The saturation field of a Heisenberg magnet on a graph of five sites and five bonds

Site i has spin sᵢ and spin vector Sᵢ (ħ = 1). When −BΣᵢ Sᵢᶻ is added, the fully polarized state is a ground state exactly when B ≥ B*. Enclose B* for
  (a) H = S₁·S₂ + S₁·S₃ + S₂·S₃ + S₃·S₄ + S₄·S₅, with all spins 1/2
  (b) H = 4S₁·S₂ + 3S₁·S₃ + 3S₂·S₃ + S₃·S₄ + S₄·S₅, with all spins 3/2
  (c) H = 2S₁·S₂ + S₁·S₃ + 3S₂·S₃ + 2S₃·S₄ + 3S₄·S₅, with spin 5/2 on sites 1, 2, 3 and 4; 1/2 on site 5
  (d) H = 2S₁·S₂ + S₁·S₃ + S₂·S₃ + 2S₃·S₄ + S₄·S₅, with all spins 1

Bounds are rounded outwards (lower ones down, upper ones up). Percentages come from the rounded numbers as printed.

(a) Put nᵢ = sᵢ − Sᵢᶻ ≥ 0 and let J be the couplings. Counted from the polarized state, the energy is Σ Jnᵢnⱼ + Σ (B − Σⱼ Jsⱼ)nᵢ plus the transverse exchange. With |A|² = A†A, that exchange is the cross part of W/2, where
  W = (1/14)|2S₄⁺ + 7S₅⁺|² + (1/434)|14S₃⁺ + 31S₄⁺|² + (1/10)|5S₁⁺ + 2S₂⁺ + 2S₃⁺|² + (3/70)|7S₂⁺ + 2S₃⁺|² + (207/434)|S₃⁺|².
The rest of W is Σ κᵢSᵢ⁻Sᵢ⁺, and Sᵢ⁻Sᵢ⁺ = nᵢ(2sᵢ + 1 − nᵢ) ≤ 2sᵢnᵢ. Both W and Σ Jnᵢnⱼ are nonnegative and can be dropped. So no number of flips lowers the energy once B ≥ Σⱼ Jsⱼ + κᵢsᵢ at every site:
site | Σⱼ Jsⱼ | κᵢ | field
1 | 1 | 5/2 | 9/4
2 | 1 | 2/5 + 21/10 = 5/2 | 9/4
3 | 3/2 | 14/31 + 2/5 + 6/35 + 207/434 = 3/2 | 9/4
4 | 1 | 2/7 + 31/14 = 5/2 | 9/4
5 | 1/2 | 7/2 | 9/4
So B* ≤ 9/4.

One magnon, made by Σ uᵢSᵢ⁻, lowers the energy if B < Σ Jsᵢsⱼ(uᵢ − uⱼ)²/Σ sᵢuᵢ². With u = (−2, −2, 6, −3, 1),
  B* ≥ [(1/2)·8² + (1/4)·9² + (1/4)·4²]/[2² + (1/2)·6² + (1/2)·3² + (1/2)·1²] = 25/12 ≥ 2.0833.

Hence 2.0833 ≤ B* ≤ 2.25, a gap of 8.0% of the lower bound. Numerically (uncertified) B* ≈ 2.0850, so the upper bound has 99% of the slack.

(b) Now
  W = (1/10)|S₄⁺ + 10S₅⁺|² + (1/890)|10S₃⁺ + 89S₄⁺|² + (1/4)|4S₁⁺ + 4S₂⁺ + 3S₃⁺|² + (583/356)|S₃⁺|².
It is enough that B reach these fields:
site | Σⱼ Jsⱼ | κᵢ | field
1 | 21/2 | 4 | 33/2
2 | 21/2 | 4 | 33/2
3 | 21/2 | 10/89 + 9/4 + 583/356 = 4 | 33/2
4 | 3 | 1/10 + 89/10 = 9 | 33/2
5 | 3/2 | 10 | 33/2
So B* ≤ 33/2.

With u = (1, −1, 0, 0, 0),
  B* ≥ [9·2² + (27/2)·1²]/[3·1²] = 33/2 = 16.5. The bounds meet, so B* = 33/2 = 16.5.

(c) Now
  W = (3/10)|S₄⁺ + 10S₅⁺|² + (1/610)|20S₃⁺ + 61S₄⁺|² + (1/4)|2S₁⁺ + 4S₂⁺ + 3S₃⁺|² + (1/20)|10S₁⁺ − S₃⁺|² + (27/610)|S₃⁺|².
It is enough that B reach these fields:
site | Σⱼ Jsⱼ | κᵢ | field
1 | 15/2 | 1 + 5 = 6 | 45/2
2 | 25/2 | 4 | 45/2
3 | 15 | 40/61 + 9/4 + 1/20 + 27/610 = 3 | 45/2
4 | 13/2 | 3/10 + 61/10 = 32/5 | 45/2
5 | 15/2 | 30 | 45/2
So B* ≤ 45/2.

With u = (1, −5, 6, −2, 1),
  B* ≥ [(25/2)·6² + (25/4)·5² + (75/4)·11² + (25/2)·8² + (15/4)·3²]/[3·1² + (5/2)·5² + (5/2)·6² + (5/2)·2²] ≥ 22.4093.

Hence 22.4093 ≤ B* ≤ 22.5, a gap of 0.40% of the lower bound. Numerically B* ≈ 22.4374, so the upper bound has 69% of the slack.

(d) Now
  W = (1/5)|S₄⁺ + 5S₅⁺|² + (2/35)|5S₃⁺ + 7S₄⁺|² + (1/3)|3S₁⁺ + 2S₂⁺ + S₃⁺|² + (1/15)|5S₂⁺ + S₃⁺|² + (6/35)|S₃⁺|².
It is enough that B reach these fields:
site | Σⱼ Jsⱼ | κᵢ | field
1 | 3 | 3 | 6
2 | 3 | 4/3 + 5/3 = 3 | 6
3 | 4 | 10/7 + 1/3 + 1/15 + 6/35 = 2 | 6
4 | 3 | 1/5 + 14/5 = 3 | 6
5 | 1 | 5 | 6
So B* ≤ 6.

With u = (−1, −1, 5, −4, 1),
  B* ≥ [2·6² + 2·9² + 5²]/[3·1² + 5² + 4²] = 259/44 ≥ 5.8863.

Hence 5.8863 ≤ B* ≤ 6, a gap of 1.9% of the lower bound. Numerically B* ≈ 5.8951, so the upper bound has 92% of the slack.